Building a superpotential for a sum of two powers, one function at a time

In the continuum in three dimensions, H = −∇² + V(r) (ħ = 1, mass ½), with V(r) = r² − 0.2/r^(3/2). Bound the lowest level E with ℓ = 0 and with ℓ = 1 by factorizing H. Errors are relative to the kinetic energy.

Bounds are rounded outwards (lower ones down, upper ones up). Errors come from the printed numbers, unless stated otherwise; those marked "under" are worst cases, rounded up.

For ℓ = 0 and any φ(r), let A = d/dr − 1/r + φ. On reduced radial functions H = A†A + L, where L = V + φ′ + 2φ/r − φ², so E ≥ inf L (Barta), as A†A ≥ 0. If the solution of Au = 0 has a finite norm and energy, it gives the upper bound ⟨L⟩. Maximizing inf L is a convex problem. Of 34 candidate terms, each step adds the one that does best and can be rounded and proved in interval arithmetic, with near ties going to the shorter formula. A few of the others, picked by rank, are compared with it, using unrounded and uncertified optima. The tables give each step's bounds, L at a few radii, and the time to round and prove the lower bound. Errors are measured from the middle of the node count's interval.

1. Alone, 1/√r leaves an error of 91%. Using 1/r^(3/4) instead would make it 1.2 times as large, and using 1/r instead would make it 1.4 times as large. With φ = 0.8/√r, L = 1/r^(3/2) − 0.64/r + r² ≥ 1.23, tightest at r ≈ 0.80. Here u = r exp(−1.6√r).
2. Adding r removes 99% of the error. That gain would be 97% as large with r/√(25 + r²), 61% with √(0.2 + r) and under 1% with 1/r. With φ = 0.135/√r + 0.976r, L = 0.0025/r^(3/2) − 0.018225/r + 2.928 − 0.26352√r + 0.047424r² ≥ 2.694, tightest at r ≈ 1.2. Here u = r exp(−0.27√r − 0.488r²).
3. Adding r/√(0.25 + r²) removes 85% of the error. That gain would be 96% as large with a constant, 81% with √r and 59% with 1/r. With φ = 0.138/√r + 0.993r − 0.0245r/√(0.25 + r²), L = 0.007/r^(3/2) − 0.019044/r + 2.979 − 0.274068√r + 0.013951r² − 0.0735/√(0.25 + r²) + 0.006762√r/√(0.25 + r²) + 0.048657r²/√(0.25 + r²) − 0.00060025r²/(0.25 + r²) + 0.0245r²/(0.25 + r²)^(3/2) ≥ 2.7066, tightest at r ≈ 0.39 and 1.3.
4. Adding r/(4 + r²) removes 89% of the error. That gain would be 91% as large with r e^(−0.25r²). With φ = 0.136/√r + 0.998r − 0.01547r/√(0.25 + r²) − 0.05546r/(4 + r²), φ′ = −0.068/r^(3/2) + 0.998 − 0.03094/(1 + 4r²)^(3/2) + 0.05546(2 + r)(r − 2)/(4 + r²)² and L ≥ 2.70864, tightest at r ≈ 0.35, 1.1 and 2.7.
5. Adding r e^(−4r²) removes 79% of the error. That gain would be 97% as large with r/(0.25 + r²). With φ = 0.13564/√r + 0.9978r − 0.0158r/√(0.25 + r²) − 0.05166r/(4 + r²) + 0.00158r e^(−4r²), φ′ = −0.06782/r^(3/2) + 0.9978 − 0.0316/(1 + 4r²)^(3/2) + 0.05166(2 + r)(r − 2)/(4 + r²)² + 0.00158(1 − 8r²)e^(−4r²) and L ≥ 2.708848, tightest at r ≈ 0.25, 0.74, 1.4 and 2.1.

A validated node count gives 2.70890446 < E < 2.70890447, with a kinetic energy near 1.62.
step | lower | error | upper | error | L(0.2) | L(0.59) | L(1) | L(1.6) | L(2) | time
1 | 1.23 | 91% | 29.1 | 1630% | 8.02 | 1.47 | 1.36 | 2.65 | 4.03 | 8 ms
2 | 2.694 | 0.92% | 2.708949 | 0.0027% | 2.749 | 2.717 | 2.696 | 2.706 | 2.737 | 30 ms
3 | 2.7066 | 0.14% | 2.7089068 | 0.00014% | 2.7190 | 2.7082 | 2.7077 | 2.7079 | 2.7142 | 70 ms
4 | 2.70864 | 0.016% | 2.708904513 | 3.0×10⁻⁶% | 2.71035 | 2.70900 | 2.70868 | 2.70887 | 2.70892 | 0.1 s
5 | 2.708848 | 0.0035% | 2.708904481 | under 2×10⁻⁶% | 2.708879 | 2.708879 | 2.708870 | 2.708857 | 2.708851 | 0.2 s

Refitting without one term multiplies the final unrounded error by ∞ (1/√r), 4400 (r), 68 (r/√(0.25 + r²)), 19 (r/(4 + r²)) and 4.7 (r e^(−4r²)). At step 4 the dual optimum (uncertified), the lowest-energy distribution that these terms can't rule out, puts probabilities 0.166, 0.783 and 0.051 at r ≈ 0.329, 1.14 and 2.65. Its ⟨r⟩ ≈ 1.08 and ⟨V⟩ ≈ 1.09 compare with the true 1.08 and 1.09.

For ℓ = 1, L = V + φ′ + 4φ/r − φ².

1. Alone, 1/√r leaves an error of 59%. Using 1/r^(3/4) instead would make it 1.2 times as large, and using 1/r instead would make it 1.3 times as large. With φ = 1.5/√r, L = 5.05/r^(3/2) − 2.25/r + r² ≥ 3.36, tightest at r ≈ 1.3. Here u = r² exp(−3√r).
2. Adding r removes 99.6% of the error. That gain would be 94% as large with r/√(25 + r²). With φ = 0.0573/√r + 0.993r, L = 0.00055/r^(3/2) − 0.00328329/r + 4.965 − 0.1137978√r + 0.013951r² ≥ 4.8549, tightest at r ≈ 1.6. Here u = r² exp(−0.1146√r − 0.4965r²).
3. Adding r/√(1 + r²) removes 97% of the error. That gain would be 99% as large with a constant. With φ = 0.05723/√r + 0.9999r − 0.01313r/√(1 + r²), L = 0.000305/r^(3/2) − 0.0032752729/r + 4.9995 − 0.114448554√r + 0.00019999r² − 0.06565/√(1 + r²) + 0.0015028598√r/√(1 + r²) + 0.026257374r²/√(1 + r²) − 0.0001723969r²/(1 + r²) + 0.01313r²/(1 + r²)^(3/2) ≥ 4.86, tightest at r ≈ 1.1.

A validated node count gives 4.86017579 < E < 4.86017580, with a kinetic energy near 2.55.
step | lower | error | upper | error | L(0.4) | L(0.98) | L(1.5) | L(2) | L(3) | time
1 | 3.36 | 59% | 14.29 | 370% | 14.50 | 3.87 | 3.50 | 4.66 | 9.22 | 9 ms
2 | 4.8549 | 0.21% | 4.8601812 | 0.00021% | 4.8892 | 4.8630 | 4.8551 | 4.8584 | 4.8925 | 30 ms
3 | 4.86 | 0.0069% | 4.860175825 | 1.2×10⁻⁶% | 4.86565 | 4.86006 | 4.86006 | 4.86004 | 4.86041 | 70 ms

These factorizations alone put the excitation energy between 2.15109 and 2.15133.